The mixture A₂B₂ in a one-dimensional trap, with contact forces

Two bosons A of mass 4 and two bosons B of mass 1 move in ℝ, each with p²/2m + ½mx² (ħ = ω = 1). A pair at distance r has V = −0.5δ(r) for AA, V = 0.5δ(r) for AB and V = −δ(r) for BB. E is the ground-state energy.

Bounds, including those on the pairs' levels, are rounded outwards (lower ones down, upper ones up). The gap and percentages come from the printed numbers.

The total mass is 8 + 2 = 10. Post's identity makes H − 1/2 a sum of pair terms ½wp² + ½kr² + V, with k = mm′/10 and w = (m + m′)²/(10mm′). For gδ(r) the lowest level is η√(wk), where 2Γ(¾ − η/2)/Γ(¼ − η/2) = −γ and γ = g/(w³k)^¼.
pair | number | k | w | √(wk) | γ | η | level ≥
AA | 1 | 8/5 | 2/5 | 0.8000 | −0.8839 | −0.2109 | −0.1688
AB | 4 | 2/5 | 5/8 | 0.5000 | 0.89443 | 0.8639 | 0.4319
BB | 1 | 1/10 | 2/5 | 0.2000 | −3.53553 | −6.2302 | −1.2461
So E ≥ 0.5 − 0.1688 + 4 × 0.4319 − 1.2461 = 0.8127.

The internal kinetic energy of A₂ and B₂ can be reshared, since any normalized mix of pᵢ − P/N, pⱼ − P′/N′ and two species' relative momentum is conjugate to r, with P and P′ their total momenta. A share s from N bosons of total mass M gives like pairs w = 4s/M, and n unlike pairs √w = Σ√(s(N − 1)²/Mn) + √((M + M′)²/10MM′n). A gives 0.94 (was 4/5) to AA and 0.06 (was 1/5) to AB; B gives 0.232 (was 4/5) to AB and 0.768 (was 1/5) to BB (20 ms to optimize).
pair | w, rounded down | √(wk) | γ | η | level ≥
AA | 0.94 × 1/2 ≥ 0.47000 | 0.8672 | −0.7832 | −0.1049 | −0.0910
AB | [√(0.06 × 1/32) + √(0.232 × 1/8) + √(5/32)]² ≥ 0.37073 | 0.3851 | 1.3233 | 0.9689 | 0.3731
BB | 0.768 × 2 ≥ 1.5360 | 0.39192 | −1.28886 | −0.71573 | −0.2806
Now E ≥ 0.5 − 0.0910 + 4 × 0.3731 − 0.2806 = 1.6208.

From above take exp(−½Σar²), with a = 2.9 for AA, 0.22 for AB and 0.4 for BB. A pair has ⟨r²⟩ = (1/2)R and ⟨δ⟩ = 1/√(πR), where R is its resistance in a network of conductances a. Modes within A have stiffness 2 × 2.9 + 2 × 0.22 = 6.24 and within B have stiffness 2 × 0.22 + 2 × 0.4 = 1.24. Energies are rounded up.
pair | R | (1/4)a(1/m + 1/m′) | (1/4)kR | ⟨V⟩ | all such pairs
AA | 2/6.24 ≈ 0.32051 | 0.3625 | 0.1283 | −0.4982 | −0.0074
AB | (1/2)/6.24 + (1/2)/1.24 + 1/0.8800 ≈ 1.620 | 0.0688 | 0.1620 | 0.2217 | 1.8100
BB | 2/1.24 ≈ 1.613 | 0.2000 | 0.0404 | −0.4442 | −0.2038
With the centre of mass, E ≤ 2.0988.

So 1.6208 ≤ E ≤ 2.0988. The gap 0.4780 is 26% of the trial state's Σ|⟨V⟩| = 1.83, and resharing closed 63% of Post's. Gaussians of the unrounded widths overshoot the reshared levels by totals of 0.0877 for AA, 0.2713 for AB and 0.1149 for BB, leaving 0.0041 for the trial state's extra kinetic energy and rounding. Whether E is above the free 2 stays open.

Changing only AB gives:
V for AB | A's share to AB | Post | reshared | upper
−0.5δ(r) | 0.24 | −1.361 | −0.813 | −0.211
0.25δ(r) | 0.044 | 0.510 | 1.350 | 1.630
δ(r) | 0.1 | 1.191 | 1.922 | 2.918